Barta bounds for the 1sσ level of NH⁷⁺ at R = 0.6

An electron in ℝ³ has H = −½Δ − 7/r_A − 1/r_B in atomic units, with A and B fixed 0.6 apart. With ξ = (r_A+r_B)/0.6 and η = (r_B−r_A)/0.6, 1sσ is f(ξ)g(η), where f has no node and g has no node. We enclose its energy E without any integral.

Bounds are rounded outwards (lower ones down, upper ones up). Gaps come from the printed bounds.

The atomic ψ = exp(−7r_A) has Hψ/ψ = −49/2 − 1/r_B, which has no floor. With both cusps, exp(−7r_A − r_B) has Hψ/ψ = −25 − 7cos θ, where AB subtends θ at the electron, so −32 ≤ E ≤ −18.

For E = −(50/9)p², 2r_Ar_B(H−E) acts on fg as the sum of
X = −(ξ²−1)∂² − 2ξ∂ + p²(ξ²−1) − 4.8ξ and Y = −(1−η²)∂² + 2η∂ + p²(1−η²) − 3.6η.
X's lowest eigenvalue α and Y's lowest β grow with p and cancel at 1sσ, so α + β ≥ 0 at some p proves E ≥ −(50/9)p². By Barta's inequality they lie within the ranges of Xf/f and Yg/g for positive trial functions.

From below, take p = 2.2, t = (ξ−1)/(ξ+1) in [0,1), and f = (ξ+1)^(0.1) e^(−2.2ξ). Then Xf/f has the term (4.4×1.1 − 4.8)ξ ≥ 0.04, and the rest is −0.54 − 0.01t, which runs from −0.540 at t = 0 to −0.550 at 1. Adding the ξ term's 0.04, α ≥ −0.51.
Put g = exp(∫v dη) with v = 1.8 + 0.3η. Then Yg/g = 4.84 − 3.6η − 4.84η² − (1−η²)(3.54 + 1.08η + 0.09η²) + 2η(1.8 + 0.3η)
= 1.3 − 1.08η − 0.79η² + 1.08η³ + 0.09η⁴,
whose turning and end values are 0.600 at η = −1, 1.539 at −0.39, 0.519 at 0.82 and 0.600 at 1. So β ≥ 0.51, α + β ≥ 0, and E ≥ −(50/9)(2.2)² ≥ −26.89. Here and below, coefficients are shown rounded, but each step and value uses the exact ones.

From above, take p = 2.16, and f = (ξ+1)^(0.11) e^(−2.16ξ). Then Xf/f has the term (4.32×1.11 − 4.8)ξ ≤ −0.0048, and the rest is −0.5852 − 0.0121t, which runs from −0.5852 at t = 0 to −0.5973 at 1. Adding the ξ term's −0.0048, α ≤ −0.590.
Put g = exp(∫v dη) with v = 2.03 + 0.05η. Then Yg/g = 4.6656 − 3.6η − 4.6656η² − (1−η²)(4.1709 + 0.203η + 0.0025η²) + 2η(2.03 + 0.05η)
= 0.4947 + 0.257η − 0.3972η² + 0.203η³ + 0.0025η⁴,
which runs from −0.3600 at η = −1 to 0.5600 at 1. So β ≤ 0.560, α + β ≤ −0.03, and E ≤ −(50/9)(2.16)² ≤ −25.92.

At p = 2.2, β's floor 0.51 becomes −3.00 without the coefficient 1.8 and 0.00 without the coefficient 0.3. Without (ξ+1)^(0.1), Xf/f would fall like −0.4ξ and give no bound.

Tuning p and the polynomials in the two exponents, of the listed degrees in t and η, gives these bounds on E. It starts from a fit to the finite-difference results below. The slack is how far the floors lie under α and β at the true p.
degrees | lower | upper | gap/(−E) | slack under α, β | time
0, 0 | −92.6 | −7.2 | 326% | 0.01, 4 | 6 ms
0, 1 | −32.1 | −26.0 | 23% | 0.01, 0.6 | 50 ms
1, 2 | −26.68 | −26.14 | 2.1% | 7×10⁻⁵, 0.08 | 0.1 s
1, 3 | −26.259 | −26.163 | 0.37% | 7×10⁻⁵, 0.01 | 0.1 s
2, 4 | −26.188 | −26.169 | 0.073% | <10⁻⁶, 0.002 | 0.1 s
3, 6 | −26.17379 | −26.17295 | 0.0032% | <10⁻⁶, 8×10⁻⁵ | 0.2 s
4, 8 | −26.173340 | −26.173293 | 0.00018% | <10⁻⁶, 4×10⁻⁶ | 0.3 s

Finite differences, uncertified, give E ≈ −26.1733 and α = −β ≈ −0.5657. At degree 2, the best Yg/g touches its floor at −1.00 (weight 0.09) and 0.81 (weight 0.91), the weights being the Lagrange multipliers of the search for the highest floor. As a distribution these have ⟨η⟩ = 0.65 and ⟨η²⟩ = 0.69, against the true 0.76 and 0.63.